Masses 1, 4, 5 and 10 with charges 2, 3, 3 and 1 in a 3D trap, at coupling 0.2

In the 3D continuum (ħ = 1), with no exchange symmetry imposed,
H = p₁²/2 + p₂²/8 + p₃²/10 + p₄²/20 + r₁² + 3r₂²/2 + 3r₃²/2 + r₄²/2 + 1.2/r₁₂ + 1.2/r₁₃ + 0.4/r₁₄ + 1.8/r₂₃ + 0.6/r₂₄ + 0.6/r₃₄.
Bound the lowest energy E.

Final and intermediate bounds are rounded outwards (lower ones down, upper ones up), with their coefficients rounded in the safe direction. Gaps come from the printed bounds.

1. No repulsion. Dropping the positive repulsion leaves independent oscillators, so E ≥ (3/2)(√2 + √3/2 + √15/5 + √10/10) ≥ 5.056.

2. Tangents. By convexity in r², g/r ≥ 3g/(2d) − gr²/(2d³):
d = 1.5: 1.2/r₁₂ ≥ 1.2 − 0.356r₁₂²/2
d = 1.5: 1.2/r₁₃ ≥ 1.2 − 0.356r₁₃²/2
d = 1.5: 0.4/r₁₄ ≥ 0.4 − 0.119r₁₄²/2
d = 1.3: 1.8/r₂₃ ≥ 2.0769 − 0.820r₂₃²/2
d = 1.3: 0.6/r₂₄ ≥ 0.6923 − 0.274r₂₄²/2
d = 1.3: 0.6/r₃₄ ≥ 0.6923 − 0.274r₃₄²/2
The potential is then at least 6.2615 + Σ Kᵢⱼrᵢ·rⱼ/2, with K = [1.169, 0.356, 0.356, 0.119; 0.356, 1.55, 0.82, 0.274; 0.356, 0.82, 1.55, 0.274; 0.119, 0.274, 0.274, 0.333].

3. A sum of squares. For symmetric B and the mass matrix M, Σ ‖(∇ⱼ + (Br)ⱼ)ψ‖²/(2mⱼ) ≥ 0 says that the kinetic energy plus r·BM⁻¹Br/2 is at least (3/2)Σ Bᵢᵢ/mᵢ. B = [1.06, 0.2, 0.2, 0.08; 0.2, 2.36, 0.69, 0.29; 0.2, 0.69, 2.61, 0.3; 0.08, 0.29, 0.3, 1.64] leaves
K − BM⁻¹B = [0.02676, −0.00392, 0.0027, −0.00542; −0.00392, 0.01397, 0.00402, −0.00206; 0.0027, 0.00402, 0.019555, 0.002175; −0.00542, −0.00206, 0.002175, 0.018615],
which is diagonally dominant, hence nonnegative. Dropping it, E ≥ 6.2615 + (3/2)(1.06 + 2.36/4 + 2.61/5 + 1.64/10) ≥ 9.765.

4. A Gaussian trial state. In exp(−r·Cr/20), ⟨pᵢ²⟩ = 0.15Cᵢᵢ, and each Cartesian component has the covariance 5C⁻¹. A component of rᵢⱼ has the variance σ² = 5(C⁻¹ᵢᵢ + C⁻¹ⱼⱼ − 2C⁻¹ᵢⱼ), and ⟨1/rᵢⱼ⟩ = √(2/π)/σ. Take C = [10, 2, 2, 1; 2, 22, 8, 3; 2, 8, 24, 3; 1, 3, 3, 15], whose leading minors are 10, 216, 4520, 64996, with C⁻¹ = [6690, −432, −378, −284; −432, 3438, −1054, −448; −378, −1054, 3140, −392; −284, −448, −392, 4520]/64996.
Kinetic energy: 0.075(10 + 22/4 + 24/5 + 15/10) = 1.635
Trap: (15/2)(2·6690 + 3·3438 + 3·3140 + 4520)/64996 ≤ 4.3427
Repulsion: √(25998.4/π)·(1.2/√10992 + 1.2/√10586 + 0.4/√11778 + 1.8/√8686 + 0.6/√8854 + 0.6/√8444) ≤ 5.3686
So E ≤ 1.635 + 4.3427 + 5.3686 ≤ 11.347.

Result: 9.765 ≤ E ≤ 11.347. The gap is 25.1% of the trial energy's rise above step 1, 6.291.

Second case. With no exchange symmetry imposed,
H = p₁²/2 + p₂²/8 + p₃²/10 + p₄²/20 + r₁² + 3r₂²/2 + 3r₃²/2 + r₄²/2 + 3/r₁₂ + 3/r₁₃ + 1/r₁₄ + 4.5/r₂₃ + 1.5/r₂₄ + 1.5/r₃₄.

1. No repulsion. Dropping the positive repulsion leaves independent oscillators, so E ≥ (3/2)(√2 + √3/2 + √15/5 + √10/10) ≥ 5.05.

2. Tangents. By convexity in r², g/r ≥ 3g/(2d) − gr²/(2d³):
d = 1.8: 3/r₁₂ ≥ 2.5 − 0.515r₁₂²/2
d = 1.8: 3/r₁₃ ≥ 2.5 − 0.515r₁₃²/2
d = 2: 1/r₁₄ ≥ 0.75 − 0.125r₁₄²/2
d = 1.7: 4.5/r₂₃ ≥ 3.970 − 0.916r₂₃²/2
d = 1.7: 1.5/r₂₄ ≥ 1.323 − 0.306r₂₄²/2
d = 1.7: 1.5/r₃₄ ≥ 1.323 − 0.306r₃₄²/2
The potential is then at least 12.366 + Σ Kᵢⱼrᵢ·rⱼ/2, with K = [0.845, 0.515, 0.515, 0.125; 0.515, 1.263, 0.916, 0.306; 0.515, 0.916, 1.263, 0.306; 0.125, 0.306, 0.306, 0.263].

3. A sum of squares. B = [0.88, 0.33, 0.34, 0.07; 0.33, 1.98, 0.85, 0.35; 0.34, 0.85, 2.17, 0.36; 0.07, 0.35, 0.36, 1.37] leaves
K − BM⁻¹B = [0.019765, 0.001, −0.004405, 0.000455; 0.001, 0.01725, 0.00155, 0.0005; −0.004405, 0.00155, 0.012035, 0.002265; 0.000455, 0.0005, 0.002265, 0.013865],
which is diagonally dominant, hence nonnegative. Dropping it, E ≥ 12.366 + (3/2)(0.88 + 1.98/4 + 2.17/5 + 1.37/10) ≥ 15.28.

4. A Gaussian trial state. Take C = [8, 4, 4, 0; 4, 18, 10, 4; 4, 10, 19, 4; 0, 4, 4, 12], whose leading minors are 8, 128, 1664, 17792, with C⁻¹ = [2632, −432, −384, 272; −432, 1504, −640, −288; −384, −640, 1408, −256; 272, −288, −256, 1664]/17792.
Kinetic energy: 0.075(8 + 18/4 + 19/5 + 12/10) ≤ 1.313
Trap: (15/2)(2·2632 + 3·1504 + 3·1408 + 1664)/17792 ≤ 6.603
Repulsion: √(7116.8/π)·(3/√5000 + 3/√4808 + 1/√3752 + 4.5/√4192 + 1.5/√3744 + 1.5/√3584) ≤ 10.523
So E ≤ 1.313 + 6.603 + 10.523 ≤ 18.44.

Result: 15.28 ≤ E ≤ 18.44. The gap is 23.6% of the trial energy's rise above step 1, 13.39.